The fourth heavy-hole miniband of a GaAs/AlGaAs superlattice with ten layers in 26.8 nm

At zero in-plane momentum, a heavy hole's envelope u(z) has H = −(d/dz) p (d/dz) + V, with p = (38.1/m) meV nm² for a relative mass m. These model layers repeat without end:

layer | material | d (nm) | V (meV) | m
1 | Al0.3Ga0.7As | 0.5 | 150 | 0.38
2 | GaAs | 5 | 0 | 0.35
3 | Al0.3Ga0.7As | 1 | 150 | 0.38
4 | Al0.1Ga0.9As | 4 | 50 | 0.36
5 | Al0.3Ga0.7As | 2 | 150 | 0.38
6 | GaAs | 3 | 0 | 0.35
7 | Al0.3Ga0.7As | 0.8 | 150 | 0.38
8 | GaAs | 4 | 0 | 0.35
9 | Al0.4Ga0.6As | 1.5 | 200 | 0.39
10 | GaAs | 5 | 0 | 0.35

Enclose miniband 4 for all Bloch vectors, in meV.

All bounds are rounded outwards (lower ones down, upper ones up). Widths, gaps and percentages come from the printed bounds.

A free (Neumann) cut lets u jump, so it can only lower the levels. A hard (Dirichlet) one forces u = 0, and can only raise them. Neither leaves any dependence on the Bloch vector. Cutting all ten interfaces leaves boxes with levels V + p(jπ/d)², from j = 0 if free and j = 1 if hard. Here p ≈ 100.263, 108.86, 100.263, 105.83, 100.263, 108.86, 100.263, 108.86, 97.69, 108.86 and pπ²/d² ≈ 3958, 42.98, 989.6, 65.28, 247.4, 119.4, 1546, 67.15, 428.5, 42.98. Rounded outwards, the free levels start 0, 0, 0, 0, 42 and the hard ones 43, 43, 68, 116, 120.

Cutting through the middles of layers 1, 3, 5, 7 and 9 leaves five wells.

between layers | lowest free levels ≥ | lowest hard levels ≤
1 and 3 | 13.180, 64.100 | 32.530, 130.153
3 and 5 | 68.642 | 87.210
5 and 7 | 31.804, 133.612 | 62.135, 244.713
7 and 9 | 23.489, 101.278 | 42.636, 170.181
9 and 1 | 15.287, 72.243 | 31.073, 124.120

Sorted, these put miniband 4 in [31.804, 62.135] and miniband 5 above 64.100, which proves a gap between them.

Each level is certified by a count. A layer's solution with end values u and w gives ⟨H − E⟩ = a(u² + w²) − 2buw, where q = √(|E − V|/p), a = pq cot qd and b = pq/sin qd (hyperbolic if E < V). Adding these forms gives an exact Schur complement, a cyclic matrix in which neighbouring interfaces couple by −b (the last by +b if u is antiperiodic). So the levels below E number Σ ⌊qd/π⌋, over layers with E > V, plus that matrix's negative pivots (Wittrick–Williams).

By Floquet theory the bottom of miniband 4 is the fourth antiperiodic level. At E = 49.017, with p and q unrounded in the later columns:

layer | E − V | q | qd | a | b
1 | −100.983 | 1.0036 | 0.502 | 217.0809 | 192.3519
2 | 49.017 | 0.6710 | 3.355 | 336.7952 | −344.6257
3 | −100.983 | 1.0036 | 1.004 | 131.8610 | 85.2199
4 | −0.983 | 0.0964 | 0.386 | 27.7562 | 25.8142
5 | −100.983 | 1.0036 | 2.007 | 104.3227 | 27.5382
6 | 49.017 | 0.6710 | 2.013 | −34.5952 | 80.8250
7 | −100.983 | 1.0036 | 0.803 | 151.1673 | 112.8126
8 | 49.017 | 0.6710 | 2.684 | −148.3842 | 165.3896
9 | −150.983 | 1.2432 | 1.865 | 127.4230 | 38.5582
10 | 49.017 | 0.6710 | 3.355 | 336.7952 | −344.6257

From the interface before layer 1, the diagonal is 553.8761, 553.8761, 468.6562, 159.6172, 132.0789, 69.7275, 116.5721, 2.7831, −20.9612, 464.2182 and the corner entry −344.6257. These rounded entries have pivots 554, 487, 225, 127, 127, 63.7, 14.1, −900, 9.4, 0.11, of the same signs as the exact ones, so the count is 2 + 1 = 3 and the bottom is above 49.017.

The top of miniband 4 is the fourth periodic level. At E = 49.087:

layer | E − V | q | qd | a | b
1 | −100.913 | 1.0032 | 0.502 | 217.0696 | 192.3574
2 | 49.087 | 0.6715 | 3.358 | 333.1816 | −341.1062
3 | −100.913 | 1.0032 | 1.003 | 131.8404 | 85.2293
4 | −0.913 | 0.0929 | 0.372 | 27.6646 | 25.8593
5 | −100.913 | 1.0032 | 2.006 | 104.2918 | 27.5486
6 | 49.087 | 0.6715 | 2.015 | −34.7486 | 80.9378
7 | −100.913 | 1.0032 | 0.803 | 151.1501 | 112.8206
8 | 49.087 | 0.6715 | 2.686 | −149.2109 | 166.1546
9 | −150.913 | 1.2429 | 1.864 | 127.3987 | 38.5668
10 | 49.087 | 0.6715 | 3.358 | 333.1816 | −341.1062

From the interface before layer 1, the diagonal is 550.2512, 550.2512, 465.0220, 159.5050, 131.9564, 69.5432, 116.4015, 1.9392, −21.8122, 460.5803 and the corner entry 341.1062. These rounded entries have pivots 550, 483, 224, 127, 127, 63.6, 13.3, −953, 7.1, −0.83, of the same signs as the exact ones, so the count is 2 + 2 = 4 and the top is below 49.087.

Bisecting on the same count gives the levels for each choice of cut:

cut at | bottom ≥ | top ≤ | excess over the last row's width | time
every interface | 0 | 116 | 1.7×10⁵% | –
every barrier | 31.804 | 62.135 | 4.4×10⁴% | 0.9 s
middle of layer 1 only | 48.965 | 49.156 | 177% | 0.2 s on average
middle of layer 2 only | 31.5 | 70.0 | 5.6×10⁴% | –
middle of layer 3 only | 49.0171 | 49.0870 | 1.3% | –
middle of layer 4 only | 48.927 | 49.181 | 268% | –
middle of layer 5 only | 46.55 | 52.25 | 8161% | –
middle of layer 6 only | 44.9 | 70.0 | 3.6×10⁴% | –
middle of layer 7 only | 33.9 | 56.3 | 3.2×10⁴% | –
middle of layer 8 only | 34.7 | 69.9 | 5.1×10⁴% | –
middle of layer 9 only | 48.01 | 50.27 | 3175% | –
middle of layer 10 only | 30.0 | 65.2 | 5.1×10⁴% | –
no cut | 49.0171 | 49.0861 | – | 0.2 s

The free cut in layer 7 loses about 15 at the bottom. Adding γu² just after it and subtracting γu² just before it changes nothing in the uncut crystal, but makes the bound 45.0394 at γ = −100, 48.8452 at γ = −210 and 43.5175 at γ = −410 meV nm. These γ are chosen from the uncut crystal's edge state, as about half, once and twice its p(du/dz)/u ≈ −206 there.

With no cut, the bottom is also at most 49.0172 and the top at least 49.0860, so the width lies in [0.0688, 0.0690]. Miniband 3 ends in [29.3122, 29.3123], so the gap below lies in [19.7048, 19.7050]. Miniband 5 starts in [69.9453, 69.9454], so the gap above lies in [20.8592, 20.8594].